Order of two Bloch levels at k = (1, 0, 0) in a base-centred orthorhombic lattice with space group Cmm2

A particle in the infinite continuum has H = −∇² + V, with

V = 0.8 C₁ − 0.4 C₂ − 0.8 C₃
C₁ = cos z
C₂ = sin z
C₃ = cos x cos y cos z

The coordinates are the phases bᵢ·r of the conventional cell's reciprocal basis, so ∇² = ∂x² + 1.5∂y² + 2∂z², with energies in units of ħ²b₁²/2m. Reciprocal vectors G = (h, j, l) have integer entries with h + j even, and |G|² = h² + 1.5j² + 2l².

At Bloch vector k = (1, 0, 0), sector A is even under (x, y, z) → (−x, y, z) and (x, −y, z). Sector B is even under (x, −y, z), and odd under (−x, y, z). Bound their lowest levels, E_A and E_B, and Δ = E_B − E_A.

Bounds are rounded outwards (lower ones down, upper ones up). Percentages and bounds on Δ come from the printed numbers.

Term by term V ≥ −(0.8×1 + 0.4×1 + 0.8×1) = −2, and subdividing the cell proves V ≥ v = −1.65.

Sector A has symmetrized waves of kinetic energy 1, 1.5, 3, …, of which eleven are needed.

function | kinetic energy t | mean square
f₁ = cos x | 1 | 1/2
f₂ = cos y | 1.5 | 1/2
f₃ = cos x cos z | 3 | 1/4
f₄ = cos x sin z | 3 | 1/4
f₅ = cos y cos z | 3.5 | 1/4
f₆ = cos 2x cos y | 5.5 | 1/4
f₇ = cos 2x cos y cos z | 7.5 | 1/8
f₈ = cos x cos 2z | 9 | 1/4
f₉ = cos x sin 2z | 9 | 1/4
f₁₀ = cos y cos 2z | 9.5 | 1/4
f₁₁ = cos 2x cos y cos 2z | 13.5 | 1/8

C₁f₁ = f₃
C₂f₁ = f₄
C₃f₁ = (1/2) f₅ + (1/2) f₇
Vf₁ = 0.8 f₃ − 0.4 f₄ − 0.4 f₅ − 0.4 f₇
C₁f₃ = (1/2) f₁ + (1/2) f₈
C₂f₃ = (1/2) f₉
C₃f₃ = (1/4) f₂ + (1/4) f₆ + (1/4) f₁₀ + (1/4) f₁₁
Vf₃ = 0.4 f₁ − 0.2 f₂ − 0.2 f₆ + 0.4 f₈ − 0.2 f₉ − 0.2 f₁₀ − 0.2 f₁₁

So f₁ has energy θ = 1, and squared couplings (after normalization) w₃ = 0.8²/2 = 0.32, w₄ = 0.4²/2 = 0.08, w₅ = 0.4²/2 = 0.08 and w₇ = 0.4²/4 = 0.04. Orthogonal to f₁ and f₃, H ≥ t + v ≥ 1.5 − 1.65 = −0.15. So E = −0.18 is a lower bound if the Schur complement of H − E on f₁ and f₃ is nonnegative. Each other function lowers that by at most the product of its couplings over t + v − E, which leaves 1/2 × [[a, b], [b, c]], with
a = 1.18 − 0.08/1.53 − 0.08/2.03 − 0.04/6.03 ≥ 1.081
c = 1.59 − 0.04/0.03 − 0.02/4.03 − 0.1/7.53 − 0.02/8.03 − 0.01/12.03 ≥ 0.235
b = 0.4
As a > 0 and ac ≥ b², E_A ≥ −0.18. From above, f₁ + u f₃ has energy (1 + 0.8 u + 1.5 u²)/(1 + 0.5 u²), and u = −0.37 gives E_A ≤ 0.86.

Sector B starts at t = 1, 3, 3, …, of which eight are needed.

function | t | mean square
g₁ = sin x | 1 | 1/2
g₂ = sin x sin z | 3 | 1/4
g₃ = sin x cos z | 3 | 1/4
g₄ = sin 2x cos y | 5.5 | 1/4
g₅ = sin 2x cos y cos z | 7.5 | 1/8
g₆ = sin x sin 2z | 9 | 1/4
g₇ = sin x cos 2z | 9 | 1/4
g₈ = sin 2x cos y cos 2z | 13.5 | 1/8

C₁g₁ = g₃
C₂g₁ = g₂
C₃g₁ = (1/2) g₅
Vg₁ = −0.4 g₂ + 0.8 g₃ − 0.4 g₅
C₁g₃ = (1/2) g₁ + (1/2) g₇
C₂g₃ = (1/2) g₆
C₃g₃ = (1/4) g₄ + (1/4) g₈
Vg₃ = 0.4 g₁ − 0.2 g₄ − 0.2 g₆ + 0.4 g₇ − 0.2 g₈

Here θ = 1, and w₂ = 0.4²/2 = 0.08, w₃ = 0.8²/2 = 0.32 and w₅ = 0.4²/4 = 0.04. Keeping g₁ and g₃, with E = 0.721 below 3 − 1.65:
a = 0.279 − 0.08/0.629 − 0.04/5.129 ≥ 0.144
c = 1.1395 − 0.02/3.129 − 0.1/6.629 − 0.01/11.129 ≥ 1.1171
b = 0.4
As a > 0 and ac ≥ b², E_B ≥ 0.721. From above, g₁ + u g₃ has energy (1 + 0.8 u + 1.5 u²)/(1 + 0.5 u²), and u = −0.37 gives E_B ≤ 0.852.

So far −0.139 ≤ Δ ≤ 1.032, which leaves the order open. Now let P project on a sector's n functions of least kinetic energy, listed above or not. Ritz's upper bound ignores the rest. Schur's lower bound keeps the couplings to them, but lowers V to −1.65 among them. Aronszajn's lowers W = V + 1.65 ≥ 0 to WP(PWP)⁻¹PW, and also bounds the second level, which Temple's inequality needs.

sector | n | Ritz (upper) | Schur | Aronszajn | Temple | (upper − best lower)/splitting | time
A | 1 | 1.00 | −0.16 | −0.16 | no bound | 2010% | 4 ms
A | 4 | 0.81 | 0.66 | 0.69 | 0.33 | 208% | 4 ms
A | 10 | 0.7556 | 0.7491 | 0.7495 | 0.6768 | 11% | 4 ms
A | 22 | 0.750442 | 0.750369 | 0.750370 | 0.748674 | 0.12% | 5 ms
A | 51 | 0.75037668 | 0.75037661 | 0.75037661 | 0.75037356 | 0.00012% | 9 ms
B | 1 | 1.00 | 0.51 | 0.59 | −0.26 | 710% | 5 ms
B | 3 | 0.817 | 0.806 | 0.806 | 0.790 | 19% | 5 ms
B | 7 | 0.8104 | 0.8075 | 0.8076 | 0.8014 | 4.9% | 4 ms
B | 16 | 0.8080978 | 0.8080890 | 0.8080891 | 0.8080345 | 0.015% | 7 ms
B | 39 | 0.80808982 | 0.80808978 | 0.80808978 | 0.80808943 | 6.9×10⁻⁵% | 8 ms

Hence 0.05771310 ≤ Δ ≤ 0.05771321, and A is lower. Among all the levels at this k (uncertified), E_A is band 1 and E_B is band 2.

First-order perturbation theory gives Δ = 0, missing the splitting. Second order gives 1 − 0.4/2 − 0.08/2.5 − 0.04/6.5 ≈ 0.7618 for A, which is provably too high, by about 20% of |Δ|. For B it gives 1 − 0.4/2 − 0.04/6.5 ≈ 0.7938, which is provably too low, by about 25% of |Δ|.

Against E_B ≈ 0.808090, at n = 7 the Ritz value, 0.810323, is 0.002233 too high and the Schur bound, 0.807549, is 0.000541 too low. The omitted part of the state has mean kinetic energy 9.3 and mean potential −0.03 (uncertified), where the bound assumes −1.65. Giving every omitted function the least of their kinetic energies, 9, makes the Schur bound 0.807364, which multiplies its error by 1.3. Using the floor −2 instead makes the Schur bound 0.807396, which multiplies its error by 1.3.